A waveguide of width 4 with two bulges

x | 0 | 2 | 6 | 8 | 12 | 16 | 18 | 21 | 23
ceiling | 4 | 3 | 4 | 5 | 7 | 4 | 6 | 5 | 1
floor | 0 | 1 | 0 | −2 | −1 | −1 | −1 | −2 | −3

Two hard walls run straight between these heights, and level beyond them. Bound the eigenvalues λₙ of −∇² below the continuum.

Bounds are rounded outwards (lower ones down, upper ones up), and all levels with the potential V are rounded down. Gaps and percentages come from the printed numbers.

The continuum's edge is π²/16 = 0.6168503. A cross-section of width w costs at least V = π²/w², so the lowest level of −f″ + Vf is a lower bound. Trial states f(x) times the local transverse ground state instead see W = V + (π²(a² + ab + b²)/3 + (a − b)²/4)/w², where a and b are the floor's and ceiling's slopes. So every level of −f″ + Wf is an upper bound (Born–Huang).

x | w | a, b | Ww²
0 to 2 | 4 to 2 | 1/2, −1/2 | 13π²/12 + 1/4 = 10.94
2 to 6 | 2 to 4 | −1/4, 1/4 | 49π²/48 + 1/16 = 10.14
6 to 8 | 4 to 7 | −1, 1/2 | 5π²/4 + 9/16 = 12.90
8 to 12 | 7 to 8 | 1/4, 1/2 | 55π²/48 + 1/64 = 11.32
12 to 16 | 8 to 5 | 0, −3/4 | 19π²/16 + 9/64 = 11.86
16 to 18 | 5 to 7 | 0, 1 | 4π²/3 + 1/4 = 13.41
18 to 21 | 7 | −1/3, −1/3 | 10π²/9 = 10.97
21 to 23 | 7 to 4 | −1/2, −2 | 11π²/4 + 9/16 = 27.70

At the energy edge − κ², the solution that decays on the left starts with f′/f = κ. By Sturm, a level lies lower exactly if f has a node or ends with f′/f < −κ. In unit steps, integrate with each step's least V at κ = 0.63, and with its largest W at κ = 0.55. The integration carries unrounded values.

to x | w there | least V | f′/f | largest W | f′/f
1 | 3 | 0.617 | 0.630 | 1.216 | 0.877
2 | 2 | 1.097 | 0.882 | 2.736 | 1.518
3 | 5/2 | 1.579 | 1.135 | 2.534 | 1.491
4 | 3 | 1.097 | 0.964 | 1.622 | 1.175
5 | 7/2 | 0.806 | 0.804 | 1.126 | 0.941
6 | 4 | 0.617 | 0.675 | 0.828 | 0.764
7 | 11/2 | 0.326 | 0.471 | 0.806 | 0.716
8 | 7 | 0.201 | 0.307 | 0.426 | 0.488
9 | 29/4 | 0.188 | 0.209 | 0.231 | 0.268
10 | 15/2 | 0.175 | 0.135 | 0.215 | 0.130
11 | 31/4 | 0.164 | 0.069 | 0.201 | 0.011
12 | 8 | 0.154 | 0.002 | 0.189 | −0.119
13 | 29/4 | 0.154 | −0.065 | 0.226 | −0.240
14 | 13/2 | 0.188 | −0.105 | 0.281 | −0.363
15 | 23/4 | 0.234 | −0.102 | 0.359 | −0.496
16 | 5 | 0.299 | −0.028 | 0.474 | −0.651
17 | 6 | 0.274 | 0.026 | 0.536 | −1.128
18 | 7 | 0.201 | 0.007 | 0.372 | node
19 | 7 | 0.201 | −0.011 | 0.224 | –
20 | 7 | 0.201 | −0.030 | 0.224 | –
21 | 7 | 0.201 | −0.051 | 0.224 | –
22 | 11/2 | 0.201 | −0.073 | 0.916 | –
23 | 4 | 0.326 | 0.032 | 1.731 | –

The first ends above −0.63 with no node, so no level is below 0.2199. The second has a node, so λ₁ ≤ 0.3144. These and finer steps give these levels, where with V only the first is a bound:

step | levels with V | with W
1 | 0.2262, 0.3027, 0.4395, 0.5896 | 0.3096, 0.4391, 0.6019
1/4 | 0.2397, 0.3171, 0.4649, 0.61359 | 0.2909, 0.4102, 0.5635
1/32 | 0.2440, 0.3219, 0.4732 | 0.2860, 0.4029, 0.5536

Cutting off a lead 1.5 widths down with a Robin wall of coefficient κ leaves a tail that costs at least its threshold minus κ². So λₙ is at least the smaller of that and the cut region's n-th level, which finite elements bound by Lehmann–Goerisch. The same functions, with tails that decay at the rate κ, give upper bounds. Binding is the edge minus the upper bound.

n | κ | lower | upper | binding/edge | gap/binding
1 | 0.5905 | 0.268081 | 0.268082 | 56.5% | 0.00029%
2 | 0.4918 | 0.374913 | 0.374916 | 39.2% | 0.0012%
3 | 0.2995 | 0.527070 | 0.527072 | 14.6% | 0.0022%

Neumann cuts at x = 0 and 23 leave level 4 at or above 0.6878, so exactly three levels lie below the edge. Of the binding energies of the first three, in steps of 1/32, V gives 107%, 122% and 160%, and W gives 95%, 88% and 70%.